Stability against breakup of a negative biexciton with hole mass 1 and electron masses 10, 3 and 3 in a plane

Five point charges move in a continuous plane, with H = Σ pᵢ²/2mᵢ + Σᵢ<ⱼ qᵢqⱼ/rᵢⱼ and ħ = 1. Particles 1 to 5 have charges −1, −1, −1, +1, +1 and masses 10, 3, 3, 1, 1. E is the bottom of the spectrum, at zero total momentum, with identical particles symmetric in space. Labels such as 14 name groups of particles. Is there a bound state, and by how much?

All bounds are rounded outwards (lower ones down, upper ones up). Percentages come from the printed numbers and, except the first trial function's, are rounded down.

By the HVZ theorem the continuum starts at the lowest breakup into two fragments. A trial energy proves binding only against lower bounds on those. A fragment with no attraction counts as 0, and a pair with attraction −g/r and ν = 1/mᵢ + 1/mⱼ has −2g²/ν. Triples are bounded below by a verified local energy (Barta) or by their pairs, and quadruples by a splitting into triples. Upper bounds come from Gaussians or from their own breakups. Rounded outwards:
14, 15: g = 1, ν = 1.1, energy [−1.8182, −1.8181]
24, 25, 34, 35: g = 1, ν = 4/3, energy −1.5
124, 125, 134, 135: [−1.9932, −1.9757], at least 8.6% below its pair 14
145: [−2.0426, −2.0295], at least 11% below its pair 14
234, 235: [−1.7412, −1.7306], at least 15% below its pair 24
245, 345: [−1.6876, −1.6706], at least 11% below its pair 24
1234, 1235: [−2.5626, −1.9757]
1245, 1345: [−4.7279, −3.7526]
2345: [−3.9745, −3.3418]

The breakups, up to symmetry, are:
fragments | their charges | energy
1245 + 3 | 0, −1 | [−4.7279, −3.7526]
234 + 15 | −1, 0 | [−3.5594, −3.5487]
124 + 35 | −1, 0 | [−3.4932, −3.4757]
2345 + 1 | 0, −1 | [−3.9745, −3.3418]
145 + 23 | +1, −2 | [−2.0426, −2.0295]
1234 + 5 | −2, +1 | [−2.5626, −1.9757]
245 + 13 | +1, −2 | [−1.6876, −1.6706]
123 + 45 | −3, +2 | 0
The threshold is in [−4.7279, −3.7526].

A first trial function is exp(−Σ aᵢⱼrᵢⱼ²), with a₁₄ = a₁₅ = 0.55, a₂₄ = a₂₅ = a₃₄ = a₃₅ = 0.17 and the rest zero. Its kinetic energy is Σaν ≈ (2 × 0.55 × 1.1 + 4 × 0.17 × 4/3) ≈ 2.12. Each ⟨1/r⟩ is √(2π/Ω), where Ω is the pair's resistance in a network of conductances aᵢⱼ: Ω₁₂ = Ω₁₃ = 3.850, Ω₁₄ = Ω₁₅ = 1.471, Ω₂₃ = 5.882, Ω₂₄ = Ω₂₅ = Ω₃₄ = Ω₃₅ = 3.503, Ω₄₅ = 2.247. The potential energy is 2 × 1.277 − 2 × 2.067 + 1.034 − 4 × 1.339 + 1.672 ≈ −4.23. The total, about −2.11, is 55% short of −4.7279.

Sums of such Gaussians, symmetrized and with every aᵢⱼ locally optimized as a random search adds terms, under a growing cap on their widths, give in ball arithmetic the upper bounds U. Margins are relative, and rounded down.
Gaussians | U | margin below −4.7279 | below −3.7526 (no proof) | seconds
1 | −2.85 | −39.8% | −24.1% | 0.03
4 | −3.71 | −21.6% | −1.14% | 0.1
12 | −4.04 | −14.6% | 7.65% | 0.7
35 | −4.1525 | −12.2% | 10.6% | 1.9
100 | −4.1726 | −11.8% | 11.1% | 6.2
300 | −4.1759 | −11.7% | 11.2% | 30

The best U is 0.42 below the fragments' own upper bound, but two upper bounds prove nothing. Binding stays unproved until 1245 + 3 can be shown to lie above −4.1759. A separate splitting of H into triples gives E ≥ −6.412, so the binding energy is at most 2.66.

In the last trial state (⟨1/r⟩ is rounded so as to raise the energy, and ⟨r⟩ is uncertified):
pairs | qᵢqⱼ | ⟨1/r⟩ | ⟨r⟩ | ⟨r⟩ of the pair alone
12, 13 | +1 | 1.3383 | 1.04 | –
14, 15 | −1 | 2.7026 | 0.751 | 0.550
23 | +1 | 1.1073 | 1.27 | –
24, 25, 34, 35 | −1 | 2.0679 | 0.957 | 0.667
45 | +1 | 1.5416 | 1.02 | –